Using the spin of an open shell in a 2-RDM bound: 5 electrons in 6 orbitals of the radical cation of digermane

Ge₂H₆⁺, the radical cation of digermane (SMILES [GeH3][GeH3], with its heavy atoms numbered from the left). Bond lengths in Å: Ge1–Ge2 2.60; Ge1–H3, Ge1–H4 1.51. We keep 5 electrons in 6 delocalized ROHF/def2-SVP orbitals of the doublet, named by their main parts, and freeze the other 64. Filled in the mean field: 1 = σ(Ge1–H3) + σ(Ge1–H4), 2 = σ(Ge1–H3) − σ(Ge1–H4). Half filled: 3 = σ(Ge1–Ge2). Empty: 4 = σ*(Ge1–Ge2), 5 = σ*(Ge1–H3) + σ*(Ge1–H4), 6 = σ*(Ge1–H3) − σ*(Ge1–H4).

H = Σ h_pq E_pq + ½ Σ (pq|rs)(E_pq E_rs − δ_qr E_ps), where E_pq = a_p†a_q + b_p†b_q, and a and b annihilate up and down electrons. Our bounds are for this finite model, defined by these rounded integrals, with h_pq = h_qp, (pq|rs) = (qp|rs) = (rs|pq) and all others zero. Repulsion integrals under 10 were replaced by their mean field. All energies are in millihartree.
h11 = −2232, h22 = −2038, h33 = −1667, h44 = −1321, h55 = −1564, h66 = −1426, h13 = 8, h14 = −39, h15 = −86, h26 = 22, h34 = −232, h35 = −46, h45 = −13
(11|11) = 432, (11|22) = 409, (11|33) = 277, (11|44) = 266, (11|55) = 410, (11|66) = 365, (22|22) = 413, (22|33) = 258, (22|44) = 248, (22|55) = 395, (22|66) = 373, (33|33) = 374, (33|44) = 322, (33|55) = 256, (33|66) = 272, (44|44) = 305, (44|55) = 250, (44|66) = 258, (55|55) = 418, (55|66) = 361, (66|66) = 373
(12|12) = 148, (13|13) = 29, (14|14) = 21, (15|15) = 71, (16|16) = 42, (23|23) = 13, (25|25) = 75, (26|26) = 70, (34|34) = 66, (35|35) = 13, (36|36) = 15, (45|45) = 15, (46|46) = 12, (56|56) = 83
(11|13) = −23, (11|14) = 12, (11|15) = 19, (11|26) = −25, (11|34) = 66, (11|35) = 14, (22|13) = −27, (22|15) = −19, (22|26) = −36, (22|34) = 59, (22|35) = 19, (33|13) = 41, (33|14) = 27, (33|15) = 26, (33|26) = 30, (33|45) = 13, (44|13) = 25, (44|14) = 18, (44|15) = 30, (44|26) = 28, (55|13) = −32, (55|26) = −46, (55|34) = 62, (55|35) = 14, (66|13) = −13, (66|14) = 14, (66|15) = −15, (66|26) = −11, (66|34) = 59, (66|35) = 13
(12|16) = −35, (12|23) = −29, (12|25) = −80, (12|36) = 31, (12|46) = 22, (12|56) = 97, (13|14) = 19, (13|26) = 22, (13|45) = 12, (14|26) = 13, (14|45) = 13, (15|26) = 47, (15|34) = 15, (15|35) = −16, (16|23) = 15, (16|25) = 46, (16|56) = −41, (23|25) = 20, (23|56) = −24, (25|36) = −20, (25|46) = −10, (25|56) = −70, (26|35) = −15, (35|45) = 10, (36|46) = 11, (36|56) = 21, (46|56) = 11

How cheaply can we narrow the window on the energy E of the lowest doublet, and how much comes from its spin alone? The variational 2-RDM (two-electron reduced density matrix) lower bound, or bootstrap, is a semidefinite program. Its unknowns are the one- and two-body moments (expectation values), and it minimizes ⟨H⟩ under conditions that the true state meets. The moments that it finds, the minimizer, need not be those of any state. They can be taken real, and averaged over spin rotations and the changes of orbitals' signs that leave H unchanged. For an open shell, averaging over rotations makes the program smaller but the bound weaker. We start with the sum rules ⟨N⟩ = 5, ⟨E_pq N⟩ = 5⟨E_pq⟩ and ⟨S²⟩ = ¾, and with ⟨O†O⟩ ≥ 0 for every O that removes two electrons (the P condition), adds two (Q) or moves one (G). Our plan from the start is to take the state with Sz = S in place of the average over rotations. In the first step we compare that with some cheap conditions, and then we set a target for the gap. At each later step we try further conditions, going on to larger ones, up to a limit, if none gains much. We shortlist them by their results, and from that list keep the cheapest that meets the target, or else the cheapest that gains at least three quarters as much as the best.

For orbital 1, say, α1 = a1†a1, β1 = b1†b1, α1′ = 1 − α1, n1 = E11, m1 = 2 − n1, S1 is its spin, and z1, s1 and d1 project on zero, single and double occupation. A configuration lists the number of electrons in each orbital. The upper bound comes from a truncated configuration-interaction (CI) trial state, here CISD (up to two electrons moved from 221000), at −7019.19. Its main configurations, with their weights rounded down, are 221000 97.8%, 111011 0.63%, 201020 0.43%, 201002 0.32%, 021020 0.24%, 202010 0.11%. We build several such states with the help of full CI, which is affordable here, and pick one with a small error. Full CI also guides the search, by showing how much is left to gain. Numbers are computed in floating point unless they are called proved. Proved bounds are rounded outwards. Unproved energies and gains can be off by 1 in their last digit, as we round them so that they add up. Working uses the printed numbers, an expectation value given without working uses the unrounded moments, and a 0 may be a small number rounded.

Step 1. P, Q and G give −7024.72, which leaves a gap of 5.53. We show a few of the moments, rounded, in units of 10⁻⁴. We mostly pick ones that differ a lot from the trial state's, or that a test below depends on.
moment | meaning | trial state | minimizer
d5 | orbital 5 doubly occupied | 71 | 121
m1m2 | holes in orbital 1 times holes in orbital 2 | 76 | 291
m1n5 | holes in orbital 1 times electrons in orbital 5 | 172 | 377
m2n5 | holes in orbital 2 times electrons in orbital 5 | 266 | 438
S3·S5 | spin correlation of σ(Ge1–Ge2) and orbital 5 | 0 | 35
E51² | a pair from orbital 1 to orbital 5 | −987 | −1330
E52² | a pair from orbital 2 to orbital 5 | −1302 | −1526
Against the trial state, the minimizer changes the terms of H that move no electrons by +5.5. Among the others, it saves most on moving a pair from orbital 1 to orbital 5 (−2.4), then a pair from orbital 2 to orbital 5 (−1.7), then two electrons from orbital 1 and σ(Ge1–Ge2) to σ*(Ge1–Ge2) and orbital 5 (−1.5).

To find the numbered tests, we scan thousands of simple inequalities and equations at the minimizer, and pick a few that it breaks, favouring short ones with a large estimated gain.

Erdahl's T1 condition is ⟨O†O + OO†⟩ ≥ 0 for any sum O of products of three annihilators. The three-body terms cancel.
(1) This tests the amplitude for moving a pair from orbital 2 to orbital 5 with the T1 operators u = a1a5b5 and v = a1a2b2, writing (u,v) for ⟨u†v + vu†⟩.
(u,u) = ⟨α1α5β5 + α1′α5′β5′⟩ = ⟨½ m1 + d5 − ½ m1n5⟩ = ½(213) + 121 − ½(377) = 39
(v,v) = ⟨α1α2β2 + α1′α2′β2′⟩ = ⟨1 − ½ m1 − m2 + z2 + ½ m1m2⟩ = 10000 − ½(213) − 310 + 132 + ½(291) = 9861
(u,v) = ⟨a5†b5†b2a2⟩ = ⟨½ E52²⟩ = ½(−1526) = −763
For O = 13u + v, (O,O) = 169(39) + 9861 + 26(−763) = −3386, which is impossible. The trial state gives 3642.

(2) W = S5·S6 − 2 S3·S5 vanishes unless orbital 5 has an unpaired electron. If only orbital 6 has one too, W ≥ −¾, and if only 3 has, W ≥ −½. If both have, W is −¼ in the quartet and ¼ ± ½√7 in the doublets. So, rounding down, W ≥ −(9/8) s5.
⟨(9/8) s5 + S5·S6 − 2 S3·S5⟩ = (9/8)(23) + (−17) − 2(35) ≈ −61, which is impossible. The trial state gives 43. Mixing in 61/104 ≈ 59% of the trial state would repair it, so alone it can close at most that much of the gap.

(3) An odd number of electrons in orbitals 1, 2 and 5 leaves a net spin. With Y = m1 + m2 − n5 − 1 and T = S1 + S2 + S5, Y + 2Tz is odd, so its square is at least 1, and averaging over rotations gives 3Y² + 4T² ≥ 3.
⟨Y²⟩ = ⟨1 − m1 − m2 + 3 n5 + 2 z1 + 2 z2 + 2 d5 + 2 m1m2 − 2 m1n5 − 2 m2n5⟩ = 10000 − 213 − 310 + 3(264) + 2(95) + 2(132) + 2(121) + 2(291) − 2(377) − 2(438) = 9917
⟨T²⟩ = ⟨¾ s1 + ¾ s2 + ¾ s5 + 2 S1·S2 + 2 S1·S5 + 2 S2·S5⟩ = ¾(24) + ¾(46) + ¾(23) + 2(−17) + 2(−7) + 2(−3) = 15.75
⟨3Y² + 4T² − 3⟩ = 3(9917) + 4(15.75) − 30000 = −186, which is impossible. The trial state gives 92.

T2 is like T1, but for products of a creator followed by two annihilators. T2′ extends T2 by letting each of its two squares add its own single annihilators, on any of the same orbitals, to O. Braces limit O to some orbitals. Three sets in braces give the orbitals for each of O's three factors. Doublet or quartet limits O to that spin. We can ask that a few orbitals have a positive reduced density matrix, with only the electron numbers and spins that the other orbitals can complete. Its higher moments are new unknowns, shared with any other condition on those orbitals.
A condition's cost is its number of Lagrange multipliers: one for an equation or inequality, and r(r + 1)/2 for each spin block with r rows, which makes 2034 for P, Q and G. Its least eigenvalue is that of its matrix at the current minimizer, in the moments' units, with a row for each distinct product of operators. Its gain is the rise in the bound when we add it and solve again. A density matrix has a row for each allowed state. Higher moments are chosen to make the least eigenvalue as large as possible, even where kept conditions share them.
Instead of averaging over rotations, we can take the member |ψ⟩ of the multiplet with Sz = S. Its up and down moments are then separate unknowns, the sum rules say that N↑ − 3, N↓ − 2 and S₊ = Σ a_p†b_p annihilate it, and each block has one change in Sz instead of one spin.
To search for good orbitals for a type of condition, we estimate the gains of many choices, solve with up to three of the most promising, and list the best. Other candidates may just take the orbitals of a numbered test. In all we solve with 13 conditions, and list 8.
condition | cost | least eigenvalue | gain
(2) alone | 1 | – | 0.05
(3) for every choice of orbitals | 20 | – | 0.04
T1 on {1,2,5} | 37 | −20 | 0.16
density matrix of {3,5,6} | 104 | −4.0 | 0.13
density matrix of {1,2,5} | 104 | −2.6 | 0.56
quartet T2 on {1,2,3,5,6}†{1,5}{2,5} | 120 | −33 | 0.60
T2′ on {1,3,5}†{1,2}{1,2,5} | 573 | −37 | 0.42
P, Q and G for Sz = S | 5772 | – | 2.41
Taking Sz = S gains most in this table, but we put a low cap on the others' cost. Adding all of T1 instead would gain 4.02 at a cost of 2695. As planned, we take Sz = S from now on, and the gap falls to 3.12. We set a target of 0.7.

Step 2. The unit is now 10⁻⁵.
moment | meaning | trial state | minimizer
m1m2 | holes in orbital 1 times holes in orbital 2 | 762 | 2272
m2n5 | holes in orbital 2 times electrons in orbital 5 | 2659 | 3678
α2 − β2 | spin density of orbital 2 | 43 | 432
α3 − β3 | spin density of σ(Ge1–Ge2) | 99639 | 98898
E51² | a pair from orbital 1 to orbital 5 | −9872 | −11951

The negative eigenvalues of the whole T1 matrix, over spin orbitals, add up to −8438 in those units, with most weight on products of the orbitals 125 (9%), 256 (6%), 156 (6%) and 155 (5%). Those of T2 add up to −45515, led by 2†15 (4%), 5†25 (2%), 5†15 (2%) and 1†25 (2%).

(4) X = α5 + α6 − α2′ takes integer values, so X(X − 1) ≥ 0.
⟨½X(X − 1)⟩ = ⟨α2′ − α2′α5 − α2′α6 + α5α6⟩ = 1296 − 954 − 802 + 389 = −71, which is impossible. The trial state gives 3.7.

(5) In a doublet, the spins of σ(Ge1–Ge2) and σ*(Ge1–Ge2) are correlated equally along every axis, since 3 S3z S4z − S3·S4 has spin 2, which can't couple ½ to ½.
⟨3 S3z S4z − S3·S4⟩ = ⟨½ α3α4 − ½ β3α4 − ½ α3β4 + a3†b4†b3a4 + ½ β3β4⟩ = ½(48) − ½(186) − ½(63) + 35 + ½(4) = −63.5, which is impossible.

Spin-resolved P, Q and G count only the part of O|ψ⟩ whose spin equals its Sz = M ≥ 0. With O′ = [S₊, O] and O″ = [S₊, O′], its squared norm is ⟨O†O⟩ − ⟨O′†O′⟩/(2M + 2) + ⟨O″†O″⟩/(2(2M + 2)(2M + 3)). The quadrupole sum rules say that all two-body operators of spin 2 have zero expectation in a doublet.
We solve with 13 conditions, and list 10.
condition | cost | least eigenvalue | gain
(4) for every choice of orbitals | 20 | – | 0.02
density matrix of {1,2} | 26 | – | 0.01
T1 on {1,3,4} | 92 | −115 | 0.07
T1 on {2}{6}{3,4,5} | 102 | −221 | 0.12
quadrupole sum rules | 120 | – | 0.25
T2 on {2,3,5}†{1}{2,5} | 384 | −222 | 0.07
density matrices of {1,2,5}, {1,3,4} and {3,5,6} | 654 | – | 0.50
spin-resolved P | 786 | −35 | 0.05
spin-resolved Q | 786 | −53 | 0.04
spin-resolved G | 3294 | −106 | 0.32
We keep the density matrices of {1,2,5}, {1,3,4} and {3,5,6}, and the gap falls to 2.62.

Step 3. The unit is now 10⁻⁴.
moment | meaning | trial state | minimizer
n4 | electrons in σ*(Ge1–Ge2) | 16 | 48
m1m2 | holes in orbital 1 times holes in orbital 2 | 76 | 188
α2 − β2 | spin density of orbital 2 | 4 | 25
α3 − β3 | spin density of σ(Ge1–Ge2) | 9964 | 9908
E51² | a pair from orbital 1 to orbital 5 | −987 | −1125

The negative eigenvalues of T1 add up to −568, led by 125 (7%), 124 (6%), 156 (5%) and 135 (5%). Those of T2 add up to −3146, led by 2†15 (4%), 5†24 (3%), 5†25 (2%) and 5†15 (2%).

(6) This tests the amplitude for moving two electrons from orbitals 2 and 5 to orbitals 1 and 6 with the T2 operators u = b1†a2a5, v = b2†a2a6, w = b1†a1a6 and x = b3†a1a2.
(u,u) = ⟨β1′α2α5 + β1α2′α5′⟩ = ⟨α2′ − β1′α2′ + β1′α5 − α2′α5⟩ = 134 − 62 + 63 − 84 = 51
(v,v) = ⟨α2β2′α6 + α2′β2α6′⟩ = ⟨α2′ − α2′β2′ − α2′α6 + β2′α6⟩ = 134 − 105 − 73 + 79 = 35
(w,w) = ⟨α1β1′α6 + α1′β1α6′⟩ = ⟨α1′ − α1′β1′ − α1′α6 + β1′α6⟩ = 87 − 62 − 41 + 56 = 40
(x,x) = ⟨α1α2β3′ + α1′α2′β3⟩ = ⟨1 − α1′ − α2′ − β3 + α1′α2′ + α1′β3 + α2′β3⟩ = 10000 − 87 − 134 − 50 + 29 + 19 + 30 = 9807
(u,v) = ⟨−a6†b1†b2a5⟩ = 40
(u,w) = ⟨a1†a6†a5a2⟩ = −35
(u,x) = ⟨a5†b3†b1a1⟩ = 138
(v,w) = ⟨−a1†b2†b1a2⟩ = −21
(v,x) = ⟨a6†b3†b2a1⟩ = −217
(w,x) = ⟨−a6†b3†b1a2⟩ = 330
For O = 19u − 15v + 14w − x, (O,O) = 361(51) + 225(35) + 196(40) + 9807 − 570(40) + 532(−35) − 38(138) − 420(−21) + 30(−217) − 28(330) = −9661, which is impossible. The trial state gives 3547. So alone it can close at most 9661/13208 ≈ 73% of the gap.

We solve with 25 conditions, and list 12. From a long list like this one we also drop some at random, but never the best of all.
condition | cost | least eigenvalue | gain
(6) alone | 1 | – | 0.09
T2 on {1,2} | 116 | 8.4 | 0.00
quadrupole sum rules | 120 | – | 0.15
T2′ on {1,2} | 216 | 8.4 | 0.00
T1 on {4}{1,6}{2,3,5} | 384 | −13 | 0.12
spin-resolved Q | 786 | −3.2 | 0.02
spin-resolved P | 786 | −4.6 | 0.05
T2 on {1,5,6}†{5}{1,2,3,5} | 1020 | −12 | 0.06
T1 on {1,2}{5,6}{1,2,3,4,5,6} | 2136 | −12 | 0.37
T2′ on {3,5,6}†{1,3}{5,6} | 2136 | −4.3 | 0.01
T1 on {1,2,3,5,6} | 2660 | −23 | 0.78
spin-resolved G | 3294 | −5.8 | 0.19
We keep T1 on {1,2,3,5,6}, and the gap falls to 1.84.

Step 4.
moment | meaning | trial state | minimizer
m1m2 | holes in orbital 1 times holes in orbital 2 | 76 | 168
α3 − β3 | spin density of σ(Ge1–Ge2) | 9964 | 9929
α4 − β4 | spin density of σ*(Ge1–Ge2) | 6 | 20
E54n5 | an electron from σ*(Ge1–Ge2) to orbital 5, times electrons in orbital 5 | 3 | −16
E51E43 | electrons from orbital 1 to orbital 5 and from σ(Ge1–Ge2) to σ*(Ge1–Ge2) | −253 | −513
Against the trial state, the minimizer changes the terms of H that move no electrons by +2.87. Among the others, it saves most on moving two electrons from orbital 1 and σ(Ge1–Ge2) to σ*(Ge1–Ge2) and orbital 5 (−0.78), then a pair from orbital 1 to σ*(Ge1–Ge2) (−0.50), then a pair from orbital 1 to orbital 5 (−0.46).

The negative eigenvalues of T1 add up to −313, led by 124 (9%), 125 (7%), 145 (6%) and 146 (5%). Those of T2 add up to −1835, led by 5†24 (4%), 5†14 (3%), 2†15 (3%) and 5†15 (3%).

(7) This tests the amplitude for moving an electron from σ*(Ge1–Ge2) to orbital 5 with the T2 operators u = a4†b3b5, v = a5†b3b5, w = a6†b5b6 and x = a6†b4b6.
(u,u) = ⟨β3α4′β5 + β3′α4β5′⟩ = ⟨α4 − β3α4 + β3β5 − α4β5⟩ = 35 − 11 + 7 − 14 = 17
(v,v) = ⟨β3α5′β5 + β3′α5β5′⟩ = ⟨α5 − β3α5 + β3β5 − α5β5⟩ = 124 − 16 + 7 − 84 = 31
(w,w) = ⟨β5α6′β6 + β5′α6β6′⟩ = ⟨α6 − β5α6 + β5β6 − α6β6⟩ = 93 − 44 + 13 − 49 = 13
(x,x) = ⟨β4α6′β6 + β4′α6β6′⟩ = ⟨α6 − β4α6 + β4β6 − α6β6⟩ = 93 − 8 + 5 − 49 = 41
(u,v) = ⟨a5†a4 − a5†a4β3 − a5†a4β5⟩ = 3 − (−6) − (−14) = 23
(u,w) = ⟨a4†b6†b3a6⟩ = 1
(u,x) = 0
(v,w) = ⟨a5†b6†b3a6⟩ = 15
(v,x) = 0
(w,x) = ⟨−b5†b4α6 + b5†b4β6⟩ = −9 + (−4) = −13
For O = 3u − 3v + 3w + x, (O,O) = 9(17) + 9(31) + 9(13) + 41 − 18(23) + 18(1) + 6(0) − 18(15) − 6(0) + 6(−13) = −154, which is impossible. The trial state gives 176.

(8) In a doublet, the spins of σ*(Ge1–Ge2) and orbital 5 are correlated equally along every axis, since S4·S5 − 3 S4z S5z has spin 2, which can't couple ½ to ½.
⟨S4·S5 − 3 S4z S5z⟩ = ⟨−½ α4α5 + ½ β4α5 + ½ α4β5 − a4†b5†b4a5 − ½ β4β5⟩ = −3, which is impossible.

We solve with 20 conditions, and list 12.
condition | cost | least eigenvalue | gain
(7) with any coefficients | 10 | −5.4 | 0.01
quadrupole sum rules | 120 | – | 0.10
spin-resolved Q | 786 | −1.1 | 0.00
spin-resolved P | 786 | −1.3 | 0.01
density matrices of {1,2,4}, {2,4,5}, {3,4,5} and {4,5,6} | 872 | – | 0.18
T2 on {4,5}†{1,5}{1,3,4,5} | 1300 | −8.6 | 0.03
T2 on {4,5,6} | 1422 | −9.0 | 0.02
T2 on {4,5,6}†{3,6}{4,5} | 1488 | −5.5 | 0.01
spin-resolved G | 3294 | −3.7 | 0.07
all of T1 | 8610 | −30 | 1.25
T2 on {1,2,3,4,5,6}†{1,2,5}{1,2,4,5} | 17334 | −17 | 0.32
T2 on {1,2,3,4,5,6}†{1,5,6}{1,4,5,6} | 17334 | −20 | 0.27
We keep all of T1, and the gap falls to 0.59.

That meets the target. All three spin-resolved conditions and the quadrupole sum rules, in place of our additions, would leave 2.45. Leaving out each addition in turn would lose 0.00, 0.00 and 1.25. So T1 on {1,2,3,5,6}, the costliest that the target can spare, could now be dropped, which would save 2660 and leave a gap of 0.59. For comparison, P, Q and G for Sz = S would leave 0.36 with all of T2′ at a cost of 109632.

For the conditions that we kept, the Lagrange multipliers write H as a constant plus terms with nonnegative expectation values (a sum-of-squares certificate, too long to print). Rounding them and the trial state, checking in exact arithmetic and rounding the result outwards proves −7019.79 ≤ E ≤ −7019.19.
Evaluating the certificate in the trial state shows where the remaining gap is, rounded so as to add up: 0.07 in P, 0.24 in G and 0.28 in all of T1. The other conditions have under 0.01 each. Full CI gives −7019.53, so 0.34 of the gap is the trial state's own error.